Three Coulomb attractions of strengths 6, 3 and 2 between masses 1, 2 and 3

In the 3D continuum (ħ = 1), three particles with masses 1, 2 and 3 have
H = p₁²/2 + p₂²/4 + p₃²/6 − 6/r₁₂ − 3/r₁₃ − 2/r₂₃.
E is the bottom of the spectrum at zero total momentum.

Final and intermediate bounds are rounded outwards (lower ones down, upper ones up), with their coefficients rounded in the safe direction and the minima after the result to the nearest. Gaps come from the printed bounds.

1. Pairs. If the momentum k is conjugate to a separation r, then ak² − g/r is a hydrogen atom, so at least −g²/(4a). A sum of such terms is at least the sum of their minima. If each particle splits its kinetic energy equally among its pairs, they get a = 3/8, 1/3, 5/24, and E ≥ −(36/(3/8) + 9/(1/3) + 4/(5/24))/4 = −35.55.

2. Pairs at zero total momentum. Each of these momenta is conjugate to its pair's separation, and is squared using p₁ + p₂ + p₃ = 0:
k₁₂ = 0.6p₁ − 0.4p₂, k₁₂² = 0.6p₁² + 0.4p₂² − 0.24p₃²
k₁₃ = p₁/2 − p₃/2, k₁₃² = p₁²/2 − p₂²/4 + p₃²/2
k₂₃ = 0.4p₂ − 0.6p₃, k₂₃² = −0.24p₁² + 0.4p₂² + 0.6p₃²
The kinetic energy is at least 0.623k₁₂² + 0.36k₁₃² + 0.226k₂₃², term by term:
p₁²: 0.6·0.623 + (1/2)·0.36 − 0.24·0.226 ≤ 1/2
p₂²: 0.4·0.623 − (1/4)·0.36 + 0.4·0.226 ≤ 1/4
p₃²: −0.24·0.623 + (1/2)·0.36 + 0.6·0.226 ≤ 1/6
So E ≥ −(36/0.623 + 9/0.36 + 4/0.226)/4 ≥ −25.13.

3. Local energy. The positive ψ = exp(−4r₁₂ − 9r₁₃/4 − 2.4r₂₃) cancels every 1/r, and by Barta's inequality E is at least the least value of
Hψ/ψ = −12 − 27/8 − 2.4 − 9·cos θ₁ − 4.8·cos θ₂ − 1.8·cos θ₃,
where θᵢ is the triangle's angle at i. With unit vectors eᵢ along the opposite sides, taken round the triangle, Σ wᵢ cos θᵢ = w₁w₂w₃(Σ 1/wᵢ² − |Σ eᵢ/wᵢ|²)/2. Here that vector's length is at least 5/9 − 1/9 − 5/24 ≥ 0, so the cosine terms are largest on a line with particle 3 in the middle, where they give 9 + 4.8 − 1.8 = 12. So E ≥ −29.78.

4. A trial state. Any state's mean energy bounds E from above. Put r₁₂ = x + y, r₁₃ = x + z, r₂₃ = y + z, with volume r₁₂r₁₃r₂₃ dx dy dz. For the weight exp(−αx − βy − γz), let Π = αβγ. In units of 1/Π³, the overlap (the integral of 1) is 2(α + β + γ)(αβ + αγ + βγ) − 4Π, and the integral of 1/r₁₂ is 2α²β² + (α + β + γ)Π. By parts, ψ = e^(−F) has ⟨p²⟩ = ⟨∇²F⟩/2. Take ψ = exp(−3r₁₂ − 2r₁₃ − 5r₂₃/2).
ψ² has (α, β, γ) = (10, 11, 9), Π = 990 and overlap 2·30·299 − 4·990 = 13980. 1/r₁₂ gives 2·110² + 29700 = 53900, 1/r₁₃ gives 2·90² + 29700 = 45900 and 1/r₂₃ gives 2·99² + 29700 = 49302.
Then p₁² gives 3·53900 + 2·45900 = 253500, p₂² gives 3·53900 + (5/2)·49302 = 284955 and p₃² gives 2·45900 + (5/2)·49302 = 215055. The kinetic energy is (1/2)·253500 + (1/4)·284955 + (1/6)·215055 = 935325/4 and the net attraction is 6·53900 + 3·45900 + 2·49302 = 559704.
Multiplying the exponents by λ gives ⟨H⟩ ≤ 16.727λ² − 40.036λ. At λ ≈ 1.197, E ≤ −40.036²/(4·16.727) ≤ −23.95.

Result: −25.13 ≤ E ≤ −23.95. Relative to the trial state's total binding, 23.95, the gaps are 48.4% (equal shares), 4.9% (tuned shares) and 24.3% (local energy). A large basis gives −24.05 (uncertified), 1.08 above the lower bound and 0.1 below the upper.

Since ⟨k²⟩ ≥ ⟨1/r⟩², step 2 also shows that the true ground state has Σ a(⟨1/r⟩ − g/(2a))² ≤ 25.13 − 23.95 = 1.18. Hence
⟨1/r₁₂⟩ lies within √(1.18/0.623) of 6/(2·0.623), so between 3.43 and 6.20; the trial state has 4.62.
⟨1/r₁₃⟩ lies within √(1.18/0.36) of 3/(2·0.36), so between 2.35 and 5.98; the trial state has 3.93.
⟨1/r₂₃⟩ lies within √(1.18/0.226) of 2/(2·0.226), so between 2.13 and 6.71; the trial state has 4.22.

Second case. Three particles with masses 1, 2 and 3 have
H = p₁²/2 + p₂²/4 + p₃²/6 − 6/r₁₂ − 3/r₁₃ − 4/r₂₃.

1. Pairs. If each particle splits its kinetic energy equally among its pairs, they get a = 3/8, 1/3, 5/24, and E ≥ −(36/(3/8) + 9/(1/3) + 16/(5/24))/4 = −49.95.

2. Pairs at zero total momentum.
k₁₂ = 0.7p₁ − 0.3p₂, k₁₂² = 0.7p₁² + 0.3p₂² − 0.21p₃²
k₁₃ = 0.6p₁ − 0.4p₃, k₁₃² = 0.6p₁² − 0.24p₂² + 0.4p₃²
k₂₃ = 0.47p₂ − 0.53p₃, k₂₃² = −0.2491p₁² + 0.47p₂² + 0.53p₃²
The kinetic energy is at least 0.573k₁₂² + 0.296k₁₃² + 0.317k₂₃², term by term:
p₁²: 0.7·0.573 + 0.6·0.296 − 0.2491·0.317 ≤ 1/2
p₂²: 0.3·0.573 − 0.24·0.296 + 0.47·0.317 ≤ 1/4
p₃²: −0.21·0.573 + 0.4·0.296 + 0.53·0.317 ≤ 1/6
So E ≥ −(36/0.573 + 9/0.296 + 16/0.317)/4 ≥ −35.93.

3. Local energy. The positive ψ = exp(−4r₁₂ − 9r₁₃/4 − 4.8r₂₃) cancels every 1/r, and by Barta's inequality E is at least the least value of
Hψ/ψ = −12 − 27/8 − 9.6 − 9·cos θ₁ − 9.6·cos θ₂ − 3.6·cos θ₃,
where θᵢ is the triangle's angle at i. With unit vectors eᵢ along the opposite sides, taken round the triangle, Σ wᵢ cos θᵢ = w₁w₂w₃(Σ 1/wᵢ² − |Σ eᵢ/wᵢ|²)/2. Here that vector's length is at least 5/18 − 5/48 − 1/9 ≥ 0, so the cosine terms are largest on a line with particle 3 in the middle, where they give 9.6 + 9 − 3.6 = 15. So E ≥ −39.98.

4. A trial state. Take ψ = exp(−3r₁₂/2 − r₁₃ − 2r₂₃).
ψ² has (α, β, γ) = (5, 7, 6), Π = 210 and overlap 2·18·107 − 4·210 = 3012. 1/r₁₂ gives 2·35² + 3780 = 6230, 1/r₁₃ gives 2·30² + 3780 = 5580 and 1/r₂₃ gives 2·42² + 3780 = 7308.
Then p₁² gives (3/2)·6230 + 5580 = 14925, p₂² gives (3/2)·6230 + 2·7308 = 23961 and p₃² gives 5580 + 2·7308 = 20196. The kinetic energy is (1/2)·14925 + (1/4)·23961 + (1/6)·20196 = 67275/4 and the net attraction is 6·6230 + 3·5580 + 4·7308 = 83352.
Multiplying the exponents by λ gives ⟨H⟩ ≤ 5.5840λ² − 27.673λ. At λ ≈ 2.478, E ≤ −27.673²/(4·5.5840) ≤ −34.28.

Result: −35.93 ≤ E ≤ −34.28. Relative to the trial state's total binding, 34.28, the gaps are 45.7% (equal shares), 4.8% (tuned shares) and 16.6% (local energy). A large basis gives −34.37 (uncertified).

In the trial state at λ = 2.478, ⟨p₁²⟩ ≈ 30.427, ⟨p₂²⟩ ≈ 48.849 and ⟨p₃²⟩ ≈ 41.173. The pair terms of step 2 then average:
12: 0.573·27.307 − 6·5.1255 ≈ −15.11, against the minimum −15.71
13: 0.296·23.002 − 3·4.5907 ≈ −6.96, against the minimum −7.60
23: 0.317·37.201 − 4·6.0124 ≈ −12.26, against the minimum −12.62

Third case. Three particles with masses 1, 2 and 3 have
H = p₁²/2 + p₂²/4 + p₃²/6 − 6/r₁₂ − 4/r₁₃ − 3/r₂₃.

1. Pairs. If each particle splits its kinetic energy equally among its pairs, they get a = 3/8, 1/3, 5/24, and E ≥ −(36/(3/8) + 16/(1/3) + 9/(5/24))/4 = −46.8.

2. Pairs at zero total momentum.
k₁₂ = 0.6p₁ − 0.4p₂, k₁₂² = 0.6p₁² + 0.4p₂² − 0.24p₃²
k₁₃ = 0.6p₁ − 0.4p₃, k₁₃² = 0.6p₁² − 0.24p₂² + 0.4p₃²
k₂₃ = 0.45p₂ − 0.55p₃, k₂₃² = −0.2475p₁² + 0.45p₂² + 0.55p₃²
The kinetic energy is at least 0.557k₁₂² + 0.385k₁₃² + 0.265k₂₃², term by term:
p₁²: 0.6·0.557 + 0.6·0.385 − 0.2475·0.265 ≤ 1/2
p₂²: 0.4·0.557 − 0.24·0.385 + 0.45·0.265 ≤ 1/4
p₃²: −0.24·0.557 + 0.4·0.385 + 0.55·0.265 ≤ 1/6
So E ≥ −(36/0.557 + 16/0.385 + 9/0.265)/4 ≥ −35.04.

3. Local energy. The positive ψ = exp(−4r₁₂ − 3r₁₃ − 3.6r₂₃) cancels every 1/r, and by Barta's inequality E is at least the least value of
Hψ/ψ = −12 − 6 − 5.4 − 12·cos θ₁ − 7.2·cos θ₂ − 3.6·cos θ₃,
where θᵢ is the triangle's angle at i. With unit vectors eᵢ along the opposite sides, taken round the triangle, Σ wᵢ cos θᵢ = w₁w₂w₃(Σ 1/wᵢ² − |Σ eᵢ/wᵢ|²)/2. Here that vector's length is at least 5/18 − 1/12 − 5/36 ≥ 0, so the cosine terms are largest on a line with particle 3 in the middle, where they give 12 + 7.2 − 3.6 = 15.6. So E ≥ −39.

4. A trial state. Take ψ = exp(−5r₁₂/2 − 2r₁₃ − 3r₂₃).
ψ² has (α, β, γ) = (9, 11, 10), Π = 990 and overlap 2·30·299 − 4·990 = 13980. 1/r₁₂ gives 2·99² + 29700 = 49302, 1/r₁₃ gives 2·90² + 29700 = 45900 and 1/r₂₃ gives 2·110² + 29700 = 53900.
Then p₁² gives (5/2)·49302 + 2·45900 = 215055, p₂² gives (5/2)·49302 + 3·53900 = 284955 and p₃² gives 2·45900 + 3·53900 = 253500. The kinetic energy is (1/2)·215055 + (1/4)·284955 + (1/6)·253500 = 884065/4 and the net attraction is 6·49302 + 4·45900 + 3·53900 = 641112.
Multiplying the exponents by λ gives ⟨H⟩ ≤ 15.810λ² − 45.859λ. At λ ≈ 1.450, E ≤ −45.859²/(4·15.810) ≤ −33.25.

Result: −35.04 ≤ E ≤ −33.25. Relative to the trial state's total binding, 33.25, the gaps are 40.8% (equal shares), 5.4% (tuned shares) and 17.3% (local energy). A large basis gives −33.35 (uncertified).

In the trial state at λ = 1.450, ⟨p₁²⟩ ≈ 32.343, ⟨p₂²⟩ ≈ 42.855 and ⟨p₃²⟩ ≈ 38.125. The pair terms of step 2 then average:
12: 0.557·27.398 − 6·5.1136 ≈ −15.42, against the minimum −16.16
13: 0.385·24.371 − 4·4.7607 ≈ −9.66, against the minimum −10.39
23: 0.265·32.249 − 3·5.5905 ≈ −8.23, against the minimum −8.49